Ground-state bootstrap of a double well coupled to a harmonic mode

On the whole of ℝ², with ħ = 1, H = 0.5p_x² + 0.25p_y² + V and
  V = 0.25(x² − 3)² − 0.5x + 0.25y² + 0.5x²y².
Bound the ground energy E₀ on both sides.

Bounds, including derived ones, are rounded outwards (lower ones down, upper ones up). Widths and growth factors come from the printed numbers, and keep two significant digits.

Expanded, V = 0.25x⁴ + 0.5x²y² − 1.5x² + 0.25y² − 0.5x + 2.25. The ground state is invariant under y → −y. The partial derivatives of V are
  V_x = x³ + xy² − 3x − 0.5
  V_y = x²y + 0.5y
Stationarity, ⟨[H, O]⟩ = 0, gives
  O = xp_x: ⟨p_x²⟩ = ⟨x⁴⟩ + ⟨x²y²⟩ − 3⟨x²⟩ − 0.5⟨x⟩
  O = yp_y: ⟨p_y²⟩ = 2⟨x²y²⟩ + ⟨y²⟩
  O = p_x: ⟨x³⟩ + ⟨xy²⟩ − 3⟨x⟩ − 0.5 = 0
So E₀ = ⟨ε⟩, with ε = 0.75x⁴ + 1.5x²y² − 3x² + 0.5y² − 0.75x + 2.25.

Every state has ⟨O†O⟩ ≥ 0, and the ground state also has ⟨O†[H, O]⟩ ≥ 0, as O cannot lower its energy. For O = ∂_x + W, with a polynomial W, these are ⟨P⟩ ≥ 0 and ⟨N⟩ ≥ 0, where
  P = xV_x + W² − W_x, N = ½V_xx − 2WV_x + 0.5W_x² + 0.25W_y², and likewise in the other variables, with their own ⟨p²⟩ from above as the first term of P.

From below:
  O = ∂_x − 1.3 + 0.1x + 0.4x²: P₁ = 1.16x⁴ + x²y² + 0.08x³ − 4.03x² − 1.56x + 1.59
  O = ∂_y + 0.9y + 0.1xy: P₂ = 2.01x²y² + 0.18xy² + 1.81y² − 0.1x − 0.9
  ε − 0.5P₁ − 0.25P₂ = 0.17x⁴ + 0.4975x²y² − 0.04x³ − 0.045xy² − 0.985x² + 0.0475y² + 0.055x + 1.68
This equals 0.1 + Σ vᵀGv, where the positive pivots of G's Gaussian elimination show that it is a sum of squares:
  v = (x², x, 1), G = [0.17, −0.02, −0.5; −0.02, 0.015, 0.0275; −0.5, 0.0275, 1.58], pivots ≈ 0.17, 0.013, 0.032
  v = (xy, y), G = [0.4975, −0.0225; −0.0225, 0.0475], pivots ≈ 0.50, 0.046
Hence E₀ ≥ 0.1.

From above:
  O = ∂_x + 1.5x: N₃ = −3x⁴ − 3x²y² + 10.5x² + 0.5y² + 1.5x − 0.375
  O = ∂_y + 2y: N₄ = −4x²y² + 0.5x² − 2y² + 1.25
  −ε − 0.26N₃ − 0.33N₄ + 0.08V_x = 0.03x⁴ + 0.6x²y² + 0.08x³ + 0.08xy² + 0.105x² + 0.03y² + 0.12x − 2.605
This equals −2.73 + Σ vᵀGv:
  v = (x², x, 1), G = [0.03, 0.04, 0; 0.04, 0.105, 0.06; 0, 0.06, 0.125], pivots ≈ 0.030, 0.052, 0.055
  v = (xy, y), G = [0.6, 0.04; 0.04, 0.03], pivots ≈ 0.60, 0.027
Hence E₀ ≤ 2.73.

Give weight 1 to x and y and weight 2 to each momentum. Both conditions, for all O up to a total weight, and stationarity, for products of two such O, form a semidefinite program in the moments. Its least and greatest ⟨H⟩ bound E₀, and its duals are checked exactly. The width between the bounds is relative to the zero-point energy, E₀ − min V ≈ 1.86.

constraints | free moments | lower | upper | width | seconds
⟨V⟩ with position moments only | 8 | −0.8860 | none | — | 0.05
weight 2, without ⟨O†[H, O]⟩ ≥ 0 | 7 | 0.27 | none | — | 0.07
weight 2 (8 operators) | 10 | 0.27 | 2.49 | 1.2 | 0.1
weight 3 (16 operators) | 20 | 0.945 | 2.32 | 0.74 | 0.2
weight 4 (30 operators) | 30 | 0.96933 | 1.30 | 0.18 | 0.4
weight 5 (50 operators) | 48 | 0.9695635 | 0.969659 | 5.1×10⁻⁵ | 2
weight 6 (80 operators) | 65 | 0.96956931 | 0.96956950 | 1.0×10⁻⁷ | 7

Trial states give E₀ ≤ 0.9793 (Hartree product) and E₀ ≤ 0.96956936 (44 oscillator states a variable). The bootstrap's upper bound passes the first at weight 5.

With constraints left out at weight 5, each bound's distance from the opposite end of the best interval, [0.96956931, 0.96956936], grows by the factor in brackets:

restriction | lower | upper
no product of two momenta | 0.969497 (×12) | 1.59 (×6900)
no O above weight 2 mixes variables | 0.9670 (×440) | 1.47 (×5600)
⟨O†O⟩ only without momenta | 0.969545 (×4.2) | 0.984 (×160)
⟨O†[H, O]⟩ ≥ 0 only to weight 4, stationarity kept | 0.96933 (×41) | 1.30 (×3700)
no O of weight 5 acts on y | 0.969530 (×6.7) | 1.001 (×350)

The same constraints bound other means. The further columns are uncertified.

mean of | certified at weight 5 | a loose optimum at weight 2, without ⟨O†[H, O]⟩ ≥ 0 | Hartree product state
x | [1.54833, 1.54871] | 0.077 | 1.55
x² | [2.65308, 2.65345] | 3.02 | 2.66
y² | [0.20771, 0.20773] | 0.50 | 0.20
x²y² | [0.50950, 0.50956] | 0.0029 | 0.53
x⁴ | [9.2960, 9.2978] | 9.17 | 9.30
p_x² | [1.07205, 1.07260] | 0.083 | 1.08

O = y − 0.24xy + 0.04x²y + 0.03y³ has zero mean, ⟨O[H, O]⟩ ≤ 0.145 and ⟨O²⟩ ≥ 0.122, so E₁ − E₀ ≤ 1.189 (diagonalization gives 1.186). The variance of x is at least 0.254, so the dipole sum rule makes its polarizability at least 4 × 0.254² ≥ 0.258. The harmonic approximation min V + ½Σω, with min V ≈ −0.886 and ω ≈ 1.37, 2.61, gives 1.104, which is provably too high.